Extinction rate of a population with infection, drift and death by isolation

Each site of an infinite chain is empty (0) or holds a particle (1). Strings of adjacent sites change as follows:
1 → 0 at rate 1
10 → 11 and 01 → 11 at rate 0.5 each
01 → 10 at rate 0.5
010 → 000 at rate 0.5
Bound the gap α above the empty state: the supremum of the rates at which the mean particle number decays exponentially from every finite start.

Bounds are rounded outwards (lower ones down, upper ones up). Percentages come from the printed bounds.

Let [w] count the occurrences of a pattern w, with * for any site, and let a prime denote the expected rate of change. Empty sites can be eliminated, as in [10] = [1] − [11]. Then
[1]′ = −0.5[1] − 0.5[111]
[11]′ = [1] − 3.5[11] + 1.5[1*1] − [111]
[1*1]′ = 1.5[11] − 4[1*1] + 1.5[1**1] − 0.5[1*11] + 0.5[11*1] − [1111]
[111]′ = [11] + [1*1] − 5.5[111] + 0.5[1*11] + [11*1] − [1111]

Lower bounds. These equations need not close. It is enough to find a combination F, at least a multiple of the particle number, with F′ ≤ −γF in every finite configuration; then α ≥ γ.
- F = [1] has F′ = −0.5[1] − 0.5[111]. On the configurations 1, 11, 101, 111, 1001, 1011, 1101, 1111, −F′/F is 0.50, 0.50, 0.50, 0.67, 0.50, 0.50, 0.50, 0.75. In general −F′ − 0.5F = 0.5[111] ≥ 0, so α ≥ 0.5.
- F = 20[1] − [11] − [1*1] − 2[111] = 16[1] + 3[01] + [001] + 3[011] has F′ = −11[1] + 0.5[1*1] + 2[111] − 1.5[1**1] − 0.5[1*11] − 2.5[11*1] + 3[1111]. On the configurations 1, 11, 101, 111, 1001, 1011, 1101, 1111, −F′/F is 0.55, 0.56, 0.55, 0.55, 0.59, 0.59, 0.63, 0.57. In general −F′ − 0.55F = 0.125[11] + 0.05[101] + 0.425[0110] + 1.5[1001] + 2[1011] + 4[1101] + 1.075[1111] ≥ 0, so α ≥ 0.55.

Upper bounds. Ending the process once its particles span more than 3 sites only speeds the decay. The shapes 1, 11, 101, 111 then have the generator G = [[−2.5,1,0,0], [2,−3.5,0.5,1], [3,0.5,−6,1], [0,2,1,−4.5]]. The vector f = (26, 38, 25, 29) has −Gf = (27, 39.5, 24, 29.5) ≤ 1.04f, so α ≤ 1.04. Widths 2, 4, 6, 9, 12 with f optimized give 1.50, 0.816, 0.645, 0.583, 0.5712 (the last in 4 s).

An F with F′ ≥ −γF likewise gives α ≤ γ. Linear programs over the patterns up to each length, verified in integers, give:
length | α ≥ | α ≤ | seconds
1 | 0.500 | 1.00 | 0.2
2 | 0.500 | 0.842 | 0.2
3 | 0.556 | 0.666 | 0.2
4 | 0.5656 | 0.616 | 0.2
5 | 0.5677 | 0.593 | 0.3
6 | 0.5683 | 0.582 | 0.7
8 | 0.5685 | 0.5725 | 9.6

So 0.5685 ≤ α ≤ 0.5712, a width of 0.47% of the upper bound. Counts of single sites reach 88% of the upper bound.